Laser alignment of 3,3-dimethyldiazirine at 200 GW/cm²

Treat 3,3-dimethyldiazirine (SMILES CC1(C)N=N1) as a rigid rotor with polarizabilities 8.23, 7.05 and 6.4 Å³ along its principal axes of inertia a, b and c (B3LYP/def2-SVPD), in a linearly polarized, nonresonant laser. With no angular momentum about the polarization, a state is a function of the polarization's direction n = (x, y, z) in that frame. In GHz, with L = −i n×∇ on the unit sphere, rounded rotational constants, a coupling of 0.3163 per Å³·GW/cm² and an isotropic shift dropped,

H = 7.15 L_x² + 5.98 L_y² + 3.96 L_z² − 116x² − 41y².

Ignoring nuclear spin, bound the ground level E, the distance δ to the lowest level that is odd under n → −n, and the alignment ⟨x²⟩. All claims are about this model, not about experiment.

Bounds, including derived ones, are rounded outwards (lower ones down, upper ones up). Percentages come from the printed numbers.

Write X = x², Y = y² and Z = z², so that X + Y + Z = 1. Since ‖(iL_x − w·yz)ψ‖² ≥ 0, L_x² ≥ w(Z − Y) − w²YZ for any real w, and cyclically for the other axes. The choices w = (−0.68, 3.79, −3.75) give

7.15 L_x² ≥ −4.862(Z − Y) − 3.30616YZ,
5.98 L_y² ≥ 22.6642(X − Z) − 85.897318ZX,
3.96 L_z² ≥ −14.85(Y − X) − 55.6875XY,

so H ≥ U ≈ −78.486X − 50.988Y − 27.526Z − 3.306YZ − 85.897ZX − 55.688XY. A quadratic on a triangle is lowest at a corner, or at a stationary point of an edge or of the inside. The corners give −78.486, −50.988 and −27.526, and the stationary points −82.038 at (0.797, 0, 0.203) and −82.053 at (0.747, 0.253, 0). Hence E ≥ −82.06, where the potential alone gives −116.

The table shows what each square is worth, with the other w's optimized again. If the w's add to zero, U is the local energy of the exponential of a quadratic form, as in Barta's method. Slack is the distance to the best upper bound below, −77.9908191, relative to the zero-point energy 38.0.

choice | bound | slack
all three free | −82.06 | 11%
sum zero: (−0.24, 3.86, −3.62) | −82.09 | 11%
without 7.15 L_x² | −82.13 | 11%
without 5.98 L_y² | −97.3 | 51%
without 3.96 L_z² | −90.2 | 32%

Here the third free parameter gains almost nothing over Barta's form.

From above, |x|³ has ⟨x²⟩ = 7/9 and energy 9.94·9/5 − 116·7/9 − 41/9, so E ≤ −76.88, too high by 2.9% of the zero-point energy. To converge, keep the spherical harmonics of one parity up to degree J (Ritz's upper bound), and among the rest replace the potential by −116. That lowers H and leaves only degree J + 2 coupled, while higher degrees lie above 3.96(J + 4)(J + 5) − 116.

J (even, odd) | E | odd level | δ | time
0, 1 | [−103, −52] | [−88, −67] | [−36, 36] | 10 ms
2, 3 | [−79.8, −75.6] | [−77.83, −77.15] | [−2.3, 2.7] | 10 ms
4, 5 | [−78.008, −77.930] | [−77.6224, −77.6149] | [0.307, 0.394] | 10 ms
6, 7 | [−77.99089, −77.99037] | [−77.621168, −77.621136] | [0.36920, 0.36976] | 20 ms
8, 9 | [−77.9908205, −77.9908191] | [−77.621163940, −77.621163880] | [0.369655, 0.369657] | 30 ms

This passes the three squares at J = 2. Without the laser δ would be 9.94, so it is now 0.037 of that. E is concave in the coefficient 116 of −x², with slope −⟨x²⟩. It is at least −77.2307 at 115 and −78.7526 at 117, and at most −77.9908 midway. So (−77.2307 + 77.9908)/1 ≤ ⟨x²⟩ ≤ (−77.9908 + 78.7526)/1, and the a axis of 3,3-dimethyldiazirine has 0.7601 ≤ ⟨x²⟩ ≤ 0.7618. The last Ritz state has means (0.761, 0.124, 0.115) for (X, Y, Z), uncertified.

Gaps and ratios use the printed bounds unless stated. Intermediate decimals and uncertified values are each rounded from full precision.